A particle in a wavy disc with the harmonics 1, 4 and 6

A hard wall follows (1.25ρ cos t, ρ sin t), with ρ = 1 + 0.15 cos t + 0.1 cos 4t + 0.02 cos 6t. Bound the lowest eigenvalue λ of the continuum −∇² inside.

Bounds, including those on the sums u and v, are rounded outwards (lower ones down, upper ones up). Percentages come from the printed bounds.

The area is 1.2705625π, so Faber–Krahn gives λ ≥ 4.551. In polar coordinates, these two sums solve −∇²ψ = k²ψ exactly, for k = 2.14 and 2.26:

u = J₀(2.14r) + 0.35 J₁(2.14r) cos θ + 0.24 J₂(2.14r) cos 2θ + 0.01 J₃(2.14r) cos 3θ + 1.7 J₄(2.14r) cos 4θ − 1.4 J₅(2.14r) cos 5θ + 8.9 J₆(2.14r) cos 6θ
v = J₀(2.26r) + 0.37 J₁(2.26r) cos θ + 0.16 J₂(2.26r) cos 2θ − 0.07 J₃(2.26r) cos 3θ + 1.4 J₄(2.26r) cos 4θ − 1.5 J₅(2.26r) cos 5θ + 4.5 J₆(2.26r) cos 6θ

Along the part of the wall that symmetry doesn't repeat, with each term rounded to three decimals and left out if that gives zero:

t | r, θ | u on the wall | v on the wall
0° | 1.587, 0.0° | −0.364 + 0.063 + 0.113 + 0.004 + 0.321 − 0.100 + 0.194 = 0.231 | −0.391 + 0.037 + 0.071 − 0.028 + 0.305 − 0.133 + 0.130 = −0.009
15° | 1.475, 12.1° | −0.309 + 0.095 + 0.106 + 0.003 + 0.173 − 0.037 + 0.040 = 0.071 | −0.352 + 0.075 + 0.069 − 0.021 + 0.167 − 0.049 + 0.027 = −0.084
30° | 1.264, 24.8° | −0.144 + 0.140 + 0.073 + 0.001 − 0.026 + 0.022 − 0.050 = 0.016 | −0.208 + 0.131 + 0.050 − 0.005 − 0.025 + 0.029 − 0.034 = −0.062
45° | 1.139, 38.7° | −0.017 + 0.140 + 0.023 − 0.001 − 0.104 + 0.024 − 0.020 = 0.045 | −0.084 + 0.138 + 0.016 + 0.007 − 0.103 + 0.032 − 0.014 = −0.008
60° | 1.116, 54.2° | 0.009 + 0.107 − 0.032 − 0.002 − 0.086 + 0.024 = 0.020 | −0.059 + 0.106 − 0.023 + 0.015 − 0.085 + 0.016 = −0.030
75° | 1.109, 71.5° | 0.016 + 0.058 − 0.082 − 0.002 + 0.029 − 0.022 + 0.010 = 0.007 | −0.052 + 0.058 − 0.057 + 0.013 + 0.029 − 0.030 + 0.007 = −0.032
90° | 1.080, 90.0° | 0.050 − 0.100 + 0.096 − 0.024 = 0.022 | −0.019 − 0.070 + 0.095 − 0.017 = −0.011
105° | 1.030, 108.5° | 0.108 − 0.062 − 0.076 + 0.001 + 0.022 + 0.015 + 0.007 = 0.015 | 0.041 − 0.063 − 0.053 − 0.011 + 0.022 + 0.021 + 0.005 = −0.038
120° | 0.956, 125.8° | 0.198 − 0.117 − 0.027 + 0.001 − 0.050 + 0.010 = 0.015 | 0.133 − 0.122 − 0.020 − 0.010 − 0.050 + 0.007 = −0.062
135° | 0.899, 141.3° | 0.268 − 0.159 + 0.018 + 0.001 − 0.045 − 0.008 − 0.005 = 0.070 | 0.206 − 0.166 + 0.013 − 0.004 − 0.045 − 0.011 − 0.004 = −0.011
150° | 0.954, 155.2° | 0.200 − 0.182 + 0.056 − 0.010 − 0.006 − 0.010 = 0.048 | 0.135 − 0.189 + 0.040 + 0.003 − 0.010 − 0.008 − 0.007 = −0.036
165° | 1.118, 167.9° | 0.007 − 0.179 + 0.094 − 0.002 + 0.072 + 0.011 + 0.009 = 0.012 | −0.061 − 0.177 + 0.066 + 0.012 + 0.071 + 0.015 + 0.006 = −0.068
180° | 1.212, 180.0° | −0.094 − 0.165 + 0.110 − 0.002 + 0.142 + 0.032 + 0.046 = 0.069 | −0.160 − 0.159 + 0.076 + 0.018 + 0.139 + 0.044 + 0.031 = −0.011

A fine grid with a bound on the second derivative proves u ≥ 0.0065 and v ≤ −0.0059 on the whole wall. As v(0) = 1, a nodal domain of v lies inside, so λ ≤ 2.26² = 5.1076. If u were negative somewhere inside, that nodal domain would have the level 2.14², and so by Faber–Krahn an area of at least 1.262π. For r ≤ 0.1, |Jₘ(x)| ≤ (x/2)ᵐ/m! gives u ≥ J₀(0.214) − 0.039 > 0. The remaining area 1.2605625π is too small. So u is positive, and by Barta λ ≥ 2.14² = 4.5796. Linear programs for the coefficients, which must leave a margin for the gaps in the grid, give:

highest order | lower | upper | gap/upper | time
0 | 2.29 | 7.18 | 68% | 0.3 s
1 | 2.89 | 5.55 | 48% | 0.4 s
2 | 3.86 | 5.54 | 30% | 0.4 s
4 | 4.56 | 5.09 | 10% | 0.6 s
7 | 4.72 | 4.96 | 4.8% | 0.9 s
11 | 4.787 | 4.876 | 1.8% | 1.2 s
17 | 4.799 | 4.864 | 1.3% | 1.5 s

The best lower bound, 4.799, beats Faber–Krahn by 5.4%.